Bounds from closed walks for the Hubbard model on the two-leg ladder at n = 1

Spin-½ electrons move on an infinite one-dimensional lattice with sites A and B in each cell. Each cell's bonds, with the far end's cell offset in brackets, are of two types:
  α (legs): A–A(1), B–B(1)
  β (rungs): A–B
Each site has three bonds.

  H = −Σ_bonds t T_ij + Σ_sites U d_i,

with T_ij = Σ_σ (c†_iσ c_jσ + h.c.), n_i = n_i↑ + n_i↓ and d_i = n_i↑ n_i↓. Here t = 1 and U = 8. There is n = 1 electron per site, and e is the ground-state energy per site. What do closed walks prove about e and ⟨d⟩?

Bounds are rounded outwards (lower ones down, upper ones up). Gaps come from the printed bounds, as does the percentage after “at least”, which is rounded down.

The Langer–Mattis bound. The lattice is bipartite, so averaging over particle–hole conjugation makes every ⟨n_iσ⟩ = ½. Then b_iσ = (2n_i,−σ − 1)c_iσ has {b, b†} = 1 and ⟨{c, b†}⟩ = 0, so c and b obey Pauli's principle as two orbitals would. Since d = (c†b + b†c)/4 + n_σ/2, H is quadratic in them apart from U/4 per site, and a level ε of the hopping matrix gives the block [[ε, 1], [1, 0]] for each spin. Filling the negative levels gives
  e ≥ 2 − avg √(ε² + 4),
where avg is the mean over that matrix's spectrum. The Fermi sea in a staggered magnetic field ±Δ has ⟨d_i⟩ = ¼ − m_i², m_i being its staggered shift of ⟨n_i↑⟩. With |U|m² ≥ 2Δm − Δ²/|U|,
  e ≤ 2 + Δ²/8 − avg √(ε² + Δ²).

At wave number k the levels solve ε² + (4 cos k)ε + 1 + 2 cos 2k = 0. Let w count the walks of j steps to each site. Then Σw², averaged over the start, is M_2j = avg ε^2j.
  From A (and likewise B), by j:
    1: 1 on A(−1), B, A(1). Σw² = 3.
    2: 3 on A; 2 on B(−1), B(1); 1 on A(−2), A(2). Σw² = 19.
    3: 7 on B; 6 on A(−1), A(1); 3 on B(−2), B(2); 1 on A(−3), A(3). Σw² = 141.
    4: 19 on A; 16 on B(−1), B(1); 10 on A(−2), A(2); 4 on B(−3), B(3); 1 on A(−4), A(4). Σw² = 1107.
    5: 51 on B; 45 on A(−1), A(1); 30 on B(−2), B(2); 15 on A(−3), A(3); 5 on B(−4), B(4); 1 on A(−5), A(5). Σw² = 8953.
    6: 141 on A; 126 on B(−1), B(1); 90 on A(−2), A(2); 50 on B(−3), B(3); 21 on A(−4), A(4); 6 on B(−5), B(5); 1 on A(−6), A(6). Σw² = 73789.
So M_2 = 3, M_4 = 19, M_6 = 141, M_8 = 1107, M_10 = 8953 and M_12 = 73789.

In x = ε², the square root has negative even derivatives and positive odd ones. So Gauss's quadrature overestimates its mean, and Radau's, with an extra node at x = 0, underestimates it.
  One Gauss node, at M_2: e ≥ 2 − √(3 + 4) ≥ −0.6458.
  One Radau node, at M_4/M_2 = 19/3 with weight M_2²/M_4 = 9/19, and Δ = 3.7: 2 + 1.71125 − (10/19) × 3.7 − (9/19)√(19/3 + 13.69) gives e ≤ −0.3557.
More nodes are zeros of the orthogonal polynomials P_(j+1) = εP_j − a_j P_(j−1), with a_j = 3, 10/3, 31/15, 303/155, 8530/3131, 330863/172306. Each sum is of weight × square root, and its bound is certified from unrounded values.
  Gauss, to M_6: 5x² − 42x + 31 = 0 at 0.81769 and 7.58231; 0.67739 × 2.19492 + 0.32261 × 3.40328 ≈ 2.58475, so e ≥ −0.5848.
  Radau, to M_8, Δ = 3.7: 31x² − 321x + 576 = 0 at 2.30949 and 8.04535; 0.35069 × 3.70000 + 0.38772 × 3.99994 + 0.26159 × 4.66212 ≈ 4.06797, so e ≤ −0.3567.
  Gauss, to M_10: 101x³ − 1321x² + 4188x − 1706 = 0 at 0.47631, 4.24092 and 8.36198; 0.56099 × 2.11573 + 0.22766 × 2.87070 + 0.21135 × 3.51596 ≈ 2.58355, so e ≥ −0.5836.
  Radau, to M_12, Δ = 3.7: 1706x³ − 25589x² + 104661x − 89684 = 0 at 1.16090, 5.30914 and 8.52937; 0.23802 × 3.70000 + 0.39226 × 3.85369 + 0.18908 × 4.35880 + 0.18064 × 4.71374 ≈ 4.06797, so e ≤ −0.3567.
Walks of 16, 24 or 32 steps give −0.5835 ≤ e ≤ −0.3567, in <0.1 s. By Radau's rule the lower formula is at most −0.5834.

Anderson's bound instead spreads one cell of H − μN over equivalent terms of an operator h on the sites A0 B0 A1 B1 A2 B2, numbered from 1, and takes its lowest level over all particle numbers. Sites are named by position, so B1 is site B of cell 1. The best weights, at μ = 4.73, round to
  h = −2(T_13 + T_24 + T_35 + T_46)/4 − 0.21(T_12 + T_56)/2 − 0.79 T_34 + 2.85(d_1 + d_2 + d_5 + d_6)/4 + 13.15(d_3 + d_4)/2 − 2.4(n_1 + n_2 + n_5 + n_6)/4 − 7.06(n_3 + n_4)/2.
With 0, 1, 2, … electrons the lowest levels are about 0.00, −4.45, −7.76, −8.61, −9.40, −10.00, −10.503, −10.491, −10.37, −10.07, −9.71, −6.89, −2.92. The proved minimum gives e ≥ [−10.5030 + 4.73 × 2]/2 = −0.5215.
Below, U varies, and the best bounds' gap is relative to |upper bound|.
U | Langer–Mattis | cluster | upper bound | gap
2 | −1.0720 | −1.2244 | −0.9495 | 13%
4 | −0.8480 | −0.8961 | −0.6321 | 34%
8 | −0.5835 | −0.5215 | −0.3567 | 46%
16 | −0.3446 | −0.2631 | −0.1850 | 42%
32 | −0.1832 | −0.1293 | −0.0934 | 38%
The cluster is better at U = 8, 16 and 32. At large U the two formulas tend to −6/|U| and −3/|U|.

At U = 8, a matrix-product state of bond dimension 100 improves the upper bound to −0.4259, so at least 30% of the gap between the two 32-step bounds lies on the upper side. Thus −0.5215 ≤ e ≤ −0.4259. The lower bound comes from the cluster, as worked above. Since e is concave in U with slope ⟨d⟩, the chord to U = 16 gives ⟨d⟩ ≥ (−0.2631 + 0.4259)/8 ≥ 0.020, and that to U = 4 gives ⟨d⟩ ≤ (−0.4259 + 0.8480)/4 ≤ 0.106. Uncertified, the lower formula's slope is 0.048, and the best trial state has 0.044.